The equation of state of the t–J model on the three-leg ladder

Spin-½ electrons move on an infinite one-dimensional lattice with sites A, B and C in each cell, and the operators c are projected so that no site is doubly occupied. Each cell's bonds, with the far end's cell offset in brackets, are of three types:
  α (legs): A–A(1), C–C(1), with t = 1, J = 2
  β (legs): B–B(1), with t = 1, J = 2
  γ (rungs): A–B, B–C, with t = 0.5, J = 0.5
Coordination numbers are 3 for A and C, and 4 for B.

  H = Σ_bonds [−t T_ij + J(S_i·S_j − (1/4) n_i n_j)],

with T_ij = Σ_σ (c†_iσ c_jσ + h.c.), n_i = n_i↑ + n_i↓ and S_i the spin at i. Let e(n) be the ground-state energy per site at n electrons per site. What do bounds on it prove about the chemical potential, the charge gap at n = 2/3 and phase separation?

Bounds are rounded outwards (lower ones down, upper ones up), the lines' intercepts down and trial values Φ up. Percentages come from the printed numbers.

Lower bounds come from Anderson's argument. In a symmetry-averaged state equivalent terms have equal means, so one cell of H − μ Σ n_i has the same mean as any cluster operator h with the same total coefficient for each type of term. That mean is at least the lowest level of h over all particle numbers. The equivalent sites are A ~ C. The coefficients are optimized on the sites A0 B0 A1 B1 A2, and then on A0 B0 A1 B1 A2 B2 A3 B3 A4 B4, there with T_ij and S_i·S_j allowed on further pairs, in 6 s a point. Sites are named by position, so B1 is site B of cell 1. Upper bounds are from matrix-product states of bond dimension up to 56. The gap between the two is given relative to the energy that the upper bound gains over uncorrelated sites, filled at random.

At n = 2/3, with sites numbered from 1 as listed, the coefficients on five sites, at μ = −1.58, round to
  h = −1.18 T_13 − 0.82 T_35 − T_24 − 0.36 T_12 − 0.64 T_34 + 1.91 S_1·S_3 + 2.09 S_3·S_5 + 2 S_2·S_4 + 0.38 S_1·S_2 + 0.62 S_3·S_4 − 1.07 n_1 n_3 + 0.07 n_3 n_5 − 0.5 n_2 n_4 − 0.03 n_1 n_2 − 0.22 n_3 n_4 + 0.99 n_1 + 1.86 n_3 + 0.31 n_5 + 0.69 n_2 + 0.89 n_4.
With 0, 1, 2, … electrons the lowest levels are about 0.00, −0.66, −1.224, −1.175, −1.219, −0.56. The proved minimum gives e ≥ [−1.2241 − 1.58 × 2]/3 ≥ −1.462. A separate certificate, not shown, has less rounded coefficients, and its own minimum over all particle numbers gives −1.461.

The table's other lower bounds, including all those on 10 sites, come from separate certificates that are not shown. Unless stated otherwise, what follows uses the better lower bound in each row. Each certificate holds at every density, as a line of slope μ below e(n).
n | lower bound, 5 sites | lower bound, 10 sites | upper bound | uncorrelated sites | gap | the better bound's line
1/9 | −0.301 | −0.300 | −0.288 | −0.007 | 4.3% | −0.007 − 2.639n
1/6 | −0.452 | −0.446 | −0.412 | −0.016 | 8.6% | −0.007 − 2.637n
1/3 | −0.878 | −0.783 | −0.718 | −0.065 | 10% | −0.207 − 1.728n
4/9 | −1.109 | −0.959 | −0.879 | −0.115 | 10% | −0.299 − 1.486n
1/2 | −1.197 | −1.041 | −0.944 | −0.146 | 12% | −0.307 − 1.468n
2/3 | −1.461 | −1.261 | −1.132 | −0.259 | 15% | −0.533 − 1.093n
7/9 | −1.636 | −1.378 | −1.263 | −0.353 | 13% | −0.598 − 1.004n
5/6 | −1.669 | −1.429 | −1.321 | −0.405 | 12% | −0.738 − 0.83n
8/9 | −1.701 | −1.473 | −1.388 | −0.461 | 9.2% | −0.779 − 0.781n
Exactly, e(0) = 0.

Since e is convex, its slopes on either side of n lie between those of any chords to a lower and a higher density. The best chords give:
  n = 1/9: μ ≥ (−0.300 − 0)/(1/9) ≥ −2.70 and μ ≤ (−0.412 + 0.300)/(1/18) ≤ −2.01
  n = 1/6: μ ≥ (−0.446 − 0)/(1/6) ≥ −2.68 and μ ≤ (−0.718 + 0.446)/(1/6) ≤ −1.63
  n = 1/3: μ ≥ (−0.783 + 0.412)/(1/6) ≥ −2.23 and μ ≤ (−1.388 + 0.783)/(5/9) ≤ −1.08
  n = 4/9: μ ≥ (−0.959 + 0.412)/(5/18) ≥ −1.97 and μ ≤ (−1.388 + 0.959)/(4/9) ≤ −0.96
  n = 1/2: μ ≥ (−1.041 + 0.412)/(1/3) ≥ −1.89 and μ ≤ (−1.388 + 1.041)/(7/18) ≤ −0.89
  n = 2/3: μ ≥ (−1.261 + 0.718)/(1/3) ≥ −1.63 and μ ≤ (−1.388 + 1.261)/(2/9) ≤ −0.57
  n = 7/9: μ ≥ (−1.378 + 0.718)/(4/9) ≥ −1.49 and μ ≤ (−1.388 + 1.378)/(1/9) ≤ −0.09
  n = 5/6: μ ≥ (−1.429 + 0.879)/(7/18) ≥ −1.42 and μ ≤ (−1.388 + 1.429)/(1/18) ≤ 0.74
  n = 8/9: μ ≥ (−1.473 + 0.879)/(4/9) ≥ −1.34
The charge gap at n = 2/3, the jump of the slope, is at most −0.57 + 1.63 = 1.06. Chords cannot show that it is positive.

If two densities coexist, e is linear between them. That rules out these pairs, and any that enclose them:
  0 and 1/3: mixed with weights 2/3 and 1/3, they have energy at least −0.261, but e(1/9) ≤ −0.288;
  1/9 and 4/9: mixed with weights 5/6 and 1/6, they have energy at least −0.410, but e(1/6) ≤ −0.412;
  1/6 and 2/3: mixed with weights 2/3 and 1/3, they have energy at least −0.7177, but e(1/3) ≤ −0.718.

At a given μ the density minimizes e − μn. A line a + sn and a trial value Φ of e − μn then require a + (s − μ)n ≤ Φ.
  At μ = −2.3 the state with n = 1/9 reaches −0.032, so n ≥ (−0.032 + 0.007)/(−2.637 + 2.3) ≥ 0.07 and n ≤ (−0.032 + 0.207)/(−1.728 + 2.3) ≤ 0.31.
  At μ = −1.9 the state with n = 1/6 reaches −0.095, so n ≥ (−0.095 + 0.007)/(−2.637 + 1.9) ≥ 0.11 and n ≤ (−0.095 + 0.307)/(−1.468 + 1.9) ≤ 0.50.
  At μ = −1.5 the state with n = 1/3 reaches −0.218, so n ≥ (−0.218 + 0.007)/(−2.637 + 1.5) ≥ 0.18 and n ≤ (−0.218 + 0.598)/(−1.004 + 1.5) ≤ 0.77.
  At μ = −1.2 the state with n = 4/9 reaches −0.345, so n ≥ (−0.345 + 0.207)/(−1.728 + 1.2) ≥ 0.26.